Sums of squares for a spin-½ chain of period two with XIX, ZX, ZZ, Z and X terms

Each cell n ∈ ℤ has two spins ½, with Pauli matrices (Xₙ, Yₙ, Zₙ) and (X′ₙ, Y′ₙ, Z′ₙ), and

H = Σₙ [−X′ₙX′ₙ₊₁ + 1.5 ZₙX′ₙ − ZₙZ′ₙ − 0.25 Z′ₙ − 0.75 Xₙ].

Bound the ground-state energy per cell, e, by writing H as a constant plus squares.

Bounds are rounded outwards (lower ones down, upper ones up). Gaps come from the printed numbers.

Term by term, e ≥ −4.5. Anticommuting terms do better: (−X′₁X′₂ − 0.25Z′₁)² = 1.0625 and (1.5Z₁X′₁ − Z₁Z′₁ − 0.75X₁)² = 3.8125, so e ≥ −√1.0625 − √3.8125 ≥ −2.984.

A square A†A has a nonnegative mean, and a Pauli string's lies in [−1, 1]. Write ≃ for equality once summed over translates.
A = 4 − Z₁Z′₁ − 4X′₁X′₂ − iX′₁Y′₂ has A†A = 34 − 8Z′₂ − 8Z₁Z′₁ − 32X′₁X′₂ − 2Z₁Y′₁Y′₂ ≃ 34 − 8Z′₁ − 8Z₁Z′₁ − 32X′₁X′₂ − 2Z₁Y′₁Y′₂.
B = 12 − 5X₁ + 10Z₁X′₁ − 5Z₁Z′₁ + iX′₁Y′₂ has B†B = 295 − 120X₁ + 240Z₁X′₁ − 120Z₁Z′₁ + 10Z₁Y′₁Y′₂.
The summand of H is then ≃ 0.03125 A†A + 0.00625 B†B − 2.90625, so e ≥ −2.90625.

Matrix-product states of bond dimension χ give e ≤ −2.882661 (χ = 2) and −2.882665 (χ = 4 to 32). From its unrounded means, the best has ⟨A†A⟩ = 0.337 and ⟨B†B⟩ = 2.1. With their weights these contribute 0.0105 + 0.0131 = 0.0236, which up to rounding is its excess over −2.90625. The best product state found has −2.873942, which puts the correlation energy at about 0.008723. Gaps to −2.882665 below are fractions of that.

A semidefinite program finds the best squares built from all strings, of limited length, in a window of sites (ordered 1, 1′, 2, …), with leftover terms of H bounded by their size:

most factors | most sites spanned | window | strings | e ≥ | gap | time
1 | 1 | 4 | 13 | −2.983 | 12× | 0.01 s
1 | 1 | 12 | 37 | −2.973 | 10× | 0.03 s
2 | 2 | 4 | 40 | −2.8851 | 28% | 0.02 s
2 | 2 | 10 | 112 | −2.88298 | 3.6% | 0.6 s
2 | 3 | 6 | 100 | −2.882723 | 0.66% | 0.3 s
3 | 3 | 4 | 112 | −2.8851 | 28% | 0.1 s
3 | 3 | 6 | 208 | −2.882723 | 0.66% | 4 s
2 | 3 | 10 | 184 | −2.882667 | 0.023% | 7 s

So −2.882667 ≤ e ≤ −2.882665. The lower bound comes from the row (2, 3, 10), by a separate certificate that is not printed.

uncertified mean | best row's optimum | trial state
X′ₙX′ₙ₊₁ | 0.891 | 0.891
ZₙX′ₙ | −0.850 | −0.850
ZₙZ′ₙ | 0.328 | 0.328
Z′ₙ | 0.321 | 0.321
Xₙ | 0.410 | 0.410
ZₙY′ₙY′ₙ₊₁ | −0.019 | −0.019